Free energy of the Ising ferromagnet on the square-centred square–octagon lattice with two types of bond

The infinite square-centred square–octagon lattice has sites A to E in each cell (x,y). With a bare letter meaning cell 0, the bonds of type 1 are the translates of A–B, A–C, A–D, B–C, B–E, C–D, C–E and D–E; those of type 2 are the translates of A–E(0,−1) and B–D(−1,0). Each site has a spin + or −, and δᵢⱼ is 1 for equal spins and 0 otherwise. The Boltzmann weight has a factor 2^δᵢⱼ for each bond of type 1 and (11/10)^δᵢⱼ for each bond of type 2. Up to a shift of the energy's zero, that is H = −ΣJσᵢσⱼ with βJ₁ = 0.347 and βJ₂ = 0.048. Z sums these weights on a box of N sites with free boundaries. Bound p = lim (ln Z)/N, which is −βf per site.

Bounds are rounded outwards (lower ones down, upper ones up). Gaps and percentages come from the printed numbers.

Give the states +, − independent probabilities (1/5, 4/5) on A, B, D and E; (1/6, 5/6) on C. By Gibbs–Bogoliubov, p is at least any state's entropy plus its mean log weight, here 0.4904 + (138/125) ln 2 + (34/125) ln(11/10), so p ≥ 1.2815.

Order the sites by y, then x, then letter, and write the weight as a product of one factor W per site, which depends on that site and on a few earlier ones, its shield. Summing over the last site turns its W into a number R(shield), and so on backwards, so each site multiplies Z by between min R and max R. Moving a positive factor from some sites in one W to their translates in another leaves p unchanged, and can make R more even. Each site is numbered 0, and its shield 1, 2, … is the first k of its list, but always includes those before the semicolon, with which it interacts.
A: E(0,−1); D(−1,0), E(1,−1), E(−1,0), E(2,−1), E(3,−1), E(−2,0), E(4,−1)
B: A, D(−1,0); E(1,−1), E(−1,0), E(2,−1), E(−2,0), E(3,−1), E(−3,0)
C: B, A; E(1,−1), E(−1,0), E(2,−1), E(−2,0), E(3,−1), E(−3,0)
D: C, A; B, E(1,−1), E(2,−1), E(−1,0), E(3,−1), E(−2,0)
E: D, C, B; E(−1,0), E(−2,0), E(1,−1), E(2,−1), E(−3,0)
Shield states are listed up to reversing all spins.

With nothing moved, only the sites that interact with site 0 matter.
A: W = (11/10)^δ₀₁, and R = 11/10 + 1 = 21/10 always.
B: W = 2^δ₀₁ · (11/10)^δ₀₂, so R(++) = 11/5 + 1 = 16/5, R(+−) = 2 + 11/10 = 31/10.
C: W = 2^(δ₀₁ + δ₀₂), so R(++) = 4 + 1 = 5, R(+−) = 2×2 = 4.
D: W = 2^(δ₀₁ + δ₀₂), so R(++) = 4 + 1 = 5, R(+−) = 2×2 = 4.
E: W = 2^(δ₀₁ + δ₀₂ + δ₀₃), so R(+++) = 8 + 1 = 9, R(++−) = R(+−+) = R(+−−) = 4 + 2 = 6.
Hence 21/10 × 31/10 × 4 × 4 × 6 ≤ e^(5p) ≤ 21/10 × 16/5 × 5 × 5 × 9, and 1.287 ≤ p ≤ 1.465.

At k = 1, move factors from 1,2 of C to 0,1 of B; 1,2 of D to 0,2 of C; 2,3 of E to 0,1 of C and 1,2 of E to 0,1 of D.
A: W = (11/10)^δ₀₁, and R = 11/10 + 1 = 21/10 always.
B: W = 2^δ₀₁ · (11/10)^δ₀₂ · (16/11)^δ₀₁, so R(++) = 16/5 + 1 = 21/5, R(+−) = 32/11 + 11/10 = 441/110.
C: W = 2^(δ₀₁ + δ₀₂) · (11/16)^δ₁₂ · (4/3)^δ₀₂ · (11/9)^δ₀₁, so R(++) = 121/27 + 11/16 = 2233/432, R(+−) = 22/9 + 8/3 = 46/9.
D: W = 2^(δ₀₁ + δ₀₂) · (3/4)^δ₁₂ · (11/9)^δ₀₁, so R(++) = 11/3 + 3/4 = 53/12, R(+−) = 22/9 + 2 = 40/9.
E: W = 2^(δ₀₁ + δ₀₂ + δ₀₃) · (9/11)^(δ₁₂ + δ₂₃), so R(+++) = 648/121 + 81/121 = 729/121, R(++−) = R(+−−) = 36/11 + 18/11 = 54/11, R(+−+) = 4 + 2 = 6.
Hence 21/10 × 441/110 × 46/9 × 53/12 × 54/11 ≤ e^(5p) ≤ 21/10 × 21/5 × 2233/432 × 40/9 × 729/121, and 1.367 ≤ p ≤ 1.422.

At k = 2, move factors from 1,2 of B to 0,2 of A; 1,2 of C to 0,1 of B; 1,2 of D to 0,2 of C; 2,3 of E to 0,1 of C and 1,2 of E to 0,1 of D.
A: W = (11/10)^δ₀₁ · (22/21)^δ₀₂, so R(++) = 121/105 + 1 = 226/105, R(+−) = 11/10 + 22/21 = 451/210.
B: W = 2^δ₀₁ · (11/10)^δ₀₂ · (21/22)^δ₁₂ · (22/15)^δ₀₁, so R(++) = 77/25 + 21/22 = 2219/550, R(+−) = 44/15 + 11/10 = 121/30.
C: W = 2^(δ₀₁ + δ₀₂) · (15/22)^δ₁₂ · (41/31)^δ₀₂ · (11/9)^δ₀₁, so R(++) = 4.4086 + 0.6818 ≈ 5.090, R(+−) = 2.4444 + 2.6452 ≈ 5.090.
D: W = 2^(δ₀₁ + δ₀₂) · (31/41)^δ₁₂ · (11/9)^δ₀₁, so R(++) = 1364/369 + 31/41 = 1643/369, R(+−) = 22/9 + 2 = 40/9.
E: W = 2^(δ₀₁ + δ₀₂ + δ₀₃) · (9/11)^(δ₁₂ + δ₂₃), so R(+++) = 648/121 + 81/121 = 729/121, R(++−) = R(+−−) = 36/11 + 18/11 = 54/11, R(+−+) = 4 + 2 = 6.
Hence, rounding outwards, 451/210 × 121/30 × 5.089 × 40/9 × 54/11 ≤ e^(5p) ≤ 226/105 × 2219/550 × 5.091 × 1643/369 × 729/121, and 1.373 ≤ p ≤ 1.416.

At k = 3, move factors from 1,2 of B to 0,2 of A; 1,2 of C to 0,1 of B; 2,3 of D to 1,0 of B; 1,2 of D to 0,2 of C; 1,3 of D to 0,1 of C; 2,3 of E to 0,1 of C; 1,2 of E to 0,1 of D and 1,3 of E to 0,3 of D.
A: W = (11/10)^δ₀₁ · (41/39)^δ₀₂, so R(+++) = R(++−) = 451/390 + 1 = 841/390, R(+−+) = R(+−−) = 11/10 + 41/39 = 839/390.
B: W = 2^δ₀₁ · (11/10)^δ₀₂ · (39/41)^δ₁₂ · (56/37)^δ₀₁ · (18/17)^δ₀₁, so R(+++) = R(++−) = 3.3536 + 0.9512 = 4.3048, R(+−+) = R(+−−) = 3.2051 + 1.1000 = 4.3051.
C: W = 2^(δ₀₁ + δ₀₂) · (37/56)^δ₁₂ · (37/28)^δ₀₂ · (27/25)^δ₀₁ · (38/31)^δ₀₁, so R(+++) = R(++−) = 4.6234 + 0.6607 = 5.2841, R(+−+) = R(+−−) = 2.6477 + 2.6429 = 5.2906.
D: W = 2^(δ₀₁ + δ₀₂) · (17/18)^δ₂₃ · (28/37)^δ₁₂ · (25/27)^δ₁₃ · (38/31)^(δ₀₁ + δ₀₃), so R(+++) = 3.9775 + 0.6618 = 4.6393, R(++−) = 3.71055 + 0.92764 ≈ 4.6382, R(+−+) = 2.782595 + 1.851852 ≈ 4.6344, R(+−−) = 2×2.3154 = 4.6308.
E: W = 2^(δ₀₁ + δ₀₂ + δ₀₃) · (31/38)^(δ₁₂ + δ₁₃ + δ₂₃), so R(+++) = 4.34334 + 0.54292 ≈ 4.8863, R(++−) = R(+−+) = R(+−−) = 3.26316 + 1.63158 ≈ 4.8947.
Hence, rounding outwards, 839/390 × 4.3048 × 5.2841 × 4.6308 × 4.8862 ≤ e^(5p) ≤ 841/390 × 4.3051 × 5.2906 × 4.6393 × 4.8948, and 1.4019 ≤ p ≤ 1.4034.

Next, arbitrary moved factors are optimized for each side separately, the lower one by a local search. The upper bound is then the Markov entropy decomposition, which replaces the entropy per site by that of a site given its shield. Gaps are relative to Δ = p − 1.2667, the gain over uniformly random states, which is 0.136 at the midpoint of the best bounds.
k | shield states | p ≥ | p ≤ | gap/Δ | time
1 | 11 | 1.392 | 1.420 | 21% | 0.2 s
2 | 12 | 1.397 | 1.416 | 14% | 0.2 s
3 | 20 | 1.40242 | 1.40290 | 0.35% | 0.2 s
4 | 40 | 1.4026558 | 1.4026659 | 0.0074% | 0.3 s
6 | 160 | 1.40266072 | 1.40266095 | 0.00017% | 0.7 s
8 | 640 | 1.402660830 | 1.402660836 | 4.4×10⁻⁶% | 5 s

The Bethe approximation, 1.3614, lies 30% of Δ below the best lower bound. At k = 6, the upper bound is 1.465 with nothing moved, no better with one-site factors, 1.40266303 with pairs, no better with triples and 1.40266095 with four-site factors, as with all factors.

The local distribution that attains the k = 8 upper bound has, uncertified, ⟨δᵢⱼ⟩ = 0.774 on type 1 and ⟨δᵢⱼ⟩ = 0.524 on type 2, against 0.690 and 0.680 in the product state. With the weight (11/10)^(δᵢⱼ) changed to w^(δᵢⱼ), w = 550/501 gives p ≤ 1.402242399 and w = 5511/5000 gives p ≤ 1.403079671. As p is convex in ln w, with slope (2/5)⟨δᵢⱼ⟩ on type 2, chords to p ≥ 1.402660830 prove 0.52356 ≤ ⟨δᵢⱼ⟩ ≤ 0.52408, averaged over bonds of type 2.